Energy bounds for the spin-½ Heisenberg chain with bonds from the substitution A → AB, B → BABA

An infinite chain has spins Sₙ of length ½ (ħ = 1). A bond of type A adds Sₙ·Sₙ₊₁ to H, and one of type B adds −0.5 Sₙ·Sₙ₊₁. The letters are those of the infinite word that A → AB, B → BABA generates. Bound the ground-state energy per site, e.

Bounds are rounded outwards (lower ones down, upper ones up). Gaps come from the printed bounds.

The word begins ABBABABABAABBABAABBABAAB. The letter counts transform by [[1, 2], [1, 2]], with leading eigenvalue 3, so A and B have frequencies 1/2 and 1/2. Counting longer words in the substituted ones gives theirs likewise. Share each term equally among the windows of three spins that hold it. H is the sum of the windows' operators, so e is at least the mean of their lowest levels.

bonds | frequency | operator | lowest level
AA | 1/8 | 0.5 S₁·S₂ + 0.5 S₂·S₃ | −0.5
AB | 3/8 | 0.5 S₁·S₂ − 0.25 S₂·S₃ | −(1 + 2√7)/16 ≈ −0.3932
BA | 3/8 | −0.25 S₁·S₂ + 0.5 S₂·S₃ | −(1 + 2√7)/16 ≈ −0.3932
BB | 1/8 | −0.25 S₁·S₂ − 0.25 S₂·S₃ | −0.125

So e ≥ −0.3731.

On four spins equal shares give −0.3658. Shares may depend on the word, if they still add up along the chain. These optimized and rounded ones do better:

bonds | frequency | operator | lowest level
AAB | 1/8 | 0.5 S₁·S₂ + 0.5 S₂·S₃ − 0.25 S₃·S₄ | −0.54713
ABA | 1/4 | 0 | 0
ABB | 1/8 | −0.25 S₂·S₃ | −0.0625
BAA | 1/8 | −0.25 S₁·S₂ + 0.5 S₂·S₃ + 0.5 S₃·S₄ | −0.54713
BAB | 1/4 | −0.25 S₁·S₂ + S₂·S₃ − 0.25 S₃·S₄ | −(1 + 2√7)/8 ≈ −0.78644
BBA | 1/8 | −0.25 S₂·S₃ | −0.0625

So e ≥ −0.3491.

On five spins equal shares give −0.3562. These optimized and rounded ones do better:

bonds | frequency | operator | lowest level
AABA | 1/24 | 0.45 S₁·S₂ + 0.5 S₂·S₃ − 0.2 S₃·S₄ | −0.5110
AABB | 1/12 | 0.45 S₁·S₂ + 0.55 S₂·S₃ − 0.4 S₃·S₄ | −0.5756
ABAA | 1/8 | 0.05 S₁·S₂ − 0.25 S₂·S₃ + 0.4 S₃·S₄ + 0.35 S₄·S₅ | −0.4493
ABAB | 1/8 | 0.05 S₁·S₂ − 0.2 S₂·S₃ + 0.75 S₃·S₄ − 0.2 S₄·S₅ | −0.6184
ABBA | 1/8 | 0 | 0
BAAB | 1/8 | 0.15 S₂·S₃ + 0.1 S₃·S₄ − 0.05 S₄·S₅ | −(1 + √21)/40 ≈ −0.1396
BABA | 5/24 | −0.05 S₁·S₂ + 0.2 S₂·S₃ − 0.05 S₃·S₄ | −(1 + 2√7)/40 ≈ −0.1573
BABB | 1/24 | −0.05 S₁·S₂ + 0.25 S₂·S₃ − 0.25 S₃·S₄ | (1 − 2√91)/80 ≈ −0.2260
BBAB | 1/8 | −0.05 S₁·S₂ − 0.45 S₂·S₃ + 0.75 S₃·S₄ − 0.2 S₄·S₅ | −0.6389

So e ≥ −0.3423.

From above, cut the chain into blocks in symmetrized ground states, so that cut bonds average to zero. For example, open blocks have ground energies −0.750 for A, −0.125 for B, −1.094 for AAB, −1.521 for ABA, −0.908 for ABB and −0.866 for BAB. Optimized cuts give e ≤ −0.291 for blocks of up to 2 spins, −0.322 for 4, −0.3287 for 6, −0.3299 for 8, −0.3310 for 10, −0.3317 for 12 and −0.3323 for 14. With up to six, the main blocks are AABBA (42% of the spins), ABABA (25%) and AABAB (25%). After 6 substitutions A and B become blocks of 486 and 972 spins that tile the chain with the frequencies of A and B. On them, matrix-product states of bond dimension 16 have energies of at most −162.25 and −324.99, so the mean energy over the mean length gives e ≤ −0.3341.

In the optimized lower bounds below, each window may pass to the next any operator on their common spins, which can beat the shares printed above. A gap is the distance to −0.3341, as a fraction of |e| ≈ 0.3341.

spins | words | equal shares | gap | optimized | gap | time
3 | 4 | −0.3731 | 12% | −0.3731 | 12% | 0.07 s
4 | 6 | −0.3658 | 9.5% | −0.346 | 3.6% | 0.1 s
5 | 9 | −0.3562 | 6.6% | −0.3393 | 1.6% | 0.3 s
6 | 12 | −0.353 | 5.7% | −0.3374 | 0.99% | 0.8 s
7 | 15 | −0.350 | 4.8% | −0.3362 | 0.63% | 2 s
8 | 18 | −0.348 | 4.2% | −0.3360 | 0.57% | 14 s

Hence −0.3360 ≤ e ≤ −0.3341. The lower bound comes from the optimized windows of eight spins in this table, by a separate certificate that is not printed.